Ground-state energy in 4 dimensions of jellium with the Coulomb repulsion 1/r

Identical classical particles lie in 4 dimensions at mean density 1, with the pair energy v(r) = 1/r. A uniform neutralizing background removes the k = 0 Fourier component. Bound e₀, the infimum of the energy per particle e over all periodic configurations, with any cell and any number of particles in it.

Bounds are rounded outwards (lower ones down, upper ones up). Gaps come from the printed bounds.

The potential is a mixture of Gaussians, v = ∫ exp(−τr²) dμ with dμ = τ^(−1/2) dτ/√π. Each is positive and has a positive transform, so it contributes at least the larger of 0 and [(π/τ)² − 1]/2, before the background is subtracted. So split v at τ = π into the narrow part s = erfc(√π r)/r and the wide part w, with ŵ(k) = ∫₀^π (π/τ)² exp(−π²k²/τ) dμ. Poisson summation gives
e = b + ½ Σ n s(r) + ½ Σ m ŵ(k),
where n is the mean number of partners at distance r, m ≥ 0 is the Bragg intensity at |k| > 0 (1 for each reciprocal vector of a lattice), and transforms use exp(−2πik·x). Both sums are nonnegative, as in Onsager's argument, so e₀ ≥ b = [−ŝ(0) − w(0)]/2 = (−2/3 − 2)/2 = −4/3.

Crystals, with both sums taken over all shells and their tails bounded:
crystal | first two r (n) | ½ Σ n s | first two k (m) | ½ Σ m ŵ | e, at most
D₄ | 1.189 (24), 1.682 (24) | 0.02918 | 1.189 (24), 1.682 (24) | 0.03524 | −1.26891
A₄* | 1.094 (10), 1.34 (20) | 0.03390 | 1.156 (20), 1.636 (30) | 0.03991 | −1.25952
A₄ | 1.156 (20), 1.636 (30) | 0.03277 | 1.094 (10), 1.34 (20) | 0.04169 | −1.25887
ℤ⁴ | 1 (8), 1.414 (24) | 0.05222 | 1 (8), 1.414 (24) | 0.06676 | −1.21435

The sums can't both be small. For any radial Schwartz function g, Σ n g(r) − Σ m ĝ(k) = ĝ(0) − g(0), so g ≤ s and ĝ ≥ −ŵ give Cohn and Kumar's bound e₀ ≥ b + [ĝ(0) − g(0)]/2. One shell, the same in r and k, satisfies this identity for every cubic in x = πr² times e⁻ˣ if x² − 6x + 6 = 0 and n = m = eˣ/(x − 1). The larger root is x = 4.732, so r = 1.2273 and n = 30.42. A cubic can thus gain at most (30.42/2)(0.001707 + 0.002042), which rounds up to 0.0571. With x = πr² and y = πk², the transform takes x, x², x³ times e⁻ˣ to 2 − y, 6 − 6y + y², 24 − 36y + 12y² − y³ times e⁻ʸ. So
g = (−0.0857 + 0.0131x + 0.0413x² − 0.00668x³) e⁻ˣ has
ĝ = (0.02798 − 0.02042y − 0.03886y² + 0.00668y³) e⁻ʸ.
Interval arithmetic proves both inequalities for this pair, which gains 0.05684: e₀ ≥ −1.2765.

Optimized polynomials, verified in the same way. Gaps are relative to the correlation energy, 1.269, by which the upper bound undercuts the 0 of uncorrelated particles. The shells (uncertified) are the first with a weight over 0.001 in the relaxed optimum, the cheapest n, m ≥ 0 that obey Poisson's formula to that degree. No configuration need have them.
degree | r (n) | k (m) | lower bound | gap | seconds
3 | 1.227 (30.4) | 1.227 (30.4) | −1.27632 | 0.58% | 0.06
7 | 1.207 (26.9), 1.938 (101) | 1.207 (26.9), 1.938 (101) | −1.27213 | 0.25% | 0.08
11 | 1.204 (26.5), 1.904 (83.1) | 1.204 (26.5), 1.904 (83.1) | −1.27173 | 0.22% | 0.1
19 | 1.204 (26.4), 1.891 (76.1) | 1.204 (26.4), 1.891 (76.1) | −1.27161 | 0.21% | 0.1
31 | 1.204 (26.4), 1.89 (75.7) | 1.204 (26.4), 1.89 (75.7) | −1.27160 | 0.21% | 0.2
So −1.27160 ≤ e₀ ≤ −1.26891.

On the D₄ crystal, the slack n (s − g)/2 or m (ŵ + ĝ)/2 of the last g is shared as 4.4% at r = 1.189, 37.8% at r = 1.682, 6.6% at r = 2.06, 4.8% at k = 1.189, 38.9% at k = 1.682, 6.7% at k = 2.06 and 0.8% farther out.

With the g of degree 31, Σ n (s − g) is at most twice the gap of 0.00269 in any configuration at least as good as the best crystal here. For r ≤ 0.95, s − g ≥ 0.0098, so a particle averages at most 0.55 partners there, where an ideal gas has 4.0.